The magnetization curve of the spin-(½, ½, ½, 1) Heisenberg ladder with columnar dimerization

Each cell n ∈ ℤ has spins aₙ, bₙ, cₙ and dₙ of lengths ½, ½, ½ and 1 (ħ = 1), and

H = H₀ − h Sᶻ_total, with H₀ = Σₙ [aₙ·cₙ + bₙ·dₙ + 0.75 (cₙ·aₙ₊₁ + dₙ·bₙ₊₁) − aₙ·bₙ − cₙ·dₙ].

Bound M, the ground state's Sᶻ per cell, for h ≥ 0.

Bounds on energies, M and h are rounded outwards (lower ones down, upper ones up). Widths come from the printed bounds.

Let e(h) be the ground-state energy per cell. At h = 0.8, the translates of

K = a₂·c₂ + b₂·d₂ + 0.75 c₂·a₃ + 0.75 d₁·b₂ − a₂·b₂ − c₂·d₂ − 0.5 aᶻ₂ − 0.3 aᶻ₃ − 0.8 bᶻ₂ − 0.8 cᶻ₂ − 0.2 dᶻ₁ − 0.6 dᶻ₂

add up to H. The lowest sectors of K begin at −2.923 for total Sᶻ = 0 (36 states), −3.190 for 1 (30), −3.198 for 2 (17) and −2.675 for 3 (6). So e(0.8) ≥ −3.198.

Below, L ≤ e comes in the same way from clusters of up to nine spins, with the best added operator that cancels between translates. These are separate certificates, which are not printed, and L(0.8) = −3.068 improves on the bound from K. A matrix-product state with ⟨H₀⟩ ≤ ε and magnetization m (both rounded safely) gives e ≤ U = ε − hm, rounded up. Reversing all spins shows that M ≥ 0 for h > 0. A ground state at h is a trial state at h′, so (h′ − h)M ≤ U(h) − L(h′), and the best h′ on each side gives the last column. A cluster certificate proves M = 2.5 for h > 2.373.

h | ε | m | U | L | proved M
0 | −2.6092 | 0.5 | −2.6092 | −2.671 | within ±0.57
0.2 | −2.6092 | 0.5 | −2.7092 | −2.75 | 0.19 to 0.60
0.4 | −2.6092 | 0.5 | −2.8092 | −2.845 | 0.34 to 0.65
0.6 | −2.6092 | 0.5 | −2.9092 | −2.947 | 0.39 to 0.79
0.8 | −2.4792 | 0.6787 | −3.0221 | −3.068 | 0.45 to 0.98
1 | −2.3165 | 0.8597 | −3.1762 | −3.225 | 0.57 to 1.16
1.2 | −2.1038 | 1.0527 | −3.367 | −3.411 | 0.74 to 1.37
1.4 | −1.8162 | 1.2735 | −3.5991 | −3.64 | 0.94 to 1.57
1.6 | −1.4782 | 1.5 | −3.8782 | −3.912 | 1.19 to 1.78
1.8 | −1.074 | 1.7376 | −4.2016 | −4.234 | 1.44 to 1.97
2 | −0.6838 | 1.9433 | −4.5704 | −4.595 | 1.68 to 2.17
2.2 | −0.2685 | 2.1409 | −4.9784 | −5.006 | 1.91 to 2.30
2.4 | 0.5625 | 2.5 | −5.4375 | −5.4375 | 2.5

The trial states stay at m ≈ 1/2 (1/5 of saturation) from h = 0 to 0.6, but with U − L up to 0.0618 there, M is held only loosely. The trial state at h = 0 has, averaged over n, ⟨aᶻₙ⟩ = −0.308, ⟨bᶻₙ⟩ = −0.306, ⟨cᶻₙ⟩ = 0.347, ⟨dᶻₙ⟩ = 0.767, ⟨aₙ·cₙ⟩ = −0.464, ⟨bₙ·dₙ⟩ = −0.782, ⟨cₙ·aₙ₊₁⟩ = −0.323, ⟨dₙ·bₙ₊₁⟩ = −0.617, ⟨aₙ·bₙ⟩ = 0.214 and ⟨cₙ·dₙ⟩ = 0.445.

At h = 0.4, the rows 0 and 0.8 give (−2.671 + 2.8092)/0.4 ≤ M ≤ (−2.8092 + 3.068)/0.4. That interval depends on the cluster (a run of sites in the order a₁, b₁, c₁, d₁, a₂, …) as follows.

best of up to three clusters of each length, by the sum of both L | L(0) | L(0.8) | M(0.4) | width, as a part of saturation | time
c₁…d₂ | −2.728 | −3.315 | 0.20 to 1.27 | 43% | 0.2 s
c₁…a₃ | −2.687 | −3.177 | 0.30 to 0.92 | 25% | 0.4 s
a₁…d₂ | −2.677 | −3.083 | 0.33 to 0.69 | 14% | 1 s
first table (up to 9 spins) | −2.671 | −3.068 | 0.34 to 0.65 | 12% | 6 s

The rounded table can't prove an exactly flat plateau, but it limits how wide one can be. A state of magnetization M has ⟨H₀⟩ ≥ L + hM for every row of the first table. To be a ground state it must lie at or below every trial energy, which is possible only between the fields listed here for chosen values of M.

M | ⟨H₀⟩ ≥ | lowest h | highest h
1/2 | −2.645 | 0 | (−2.3165 + 2.645)/(0.8597 − 0.5) ≤ 0.92
3/2 | −1.512 | (−1.512 + 1.8162)/(1.5 − 1.2735) ≥ 1.34 | (−1.074 + 1.512)/(1.7376 − 1.5) ≤ 1.85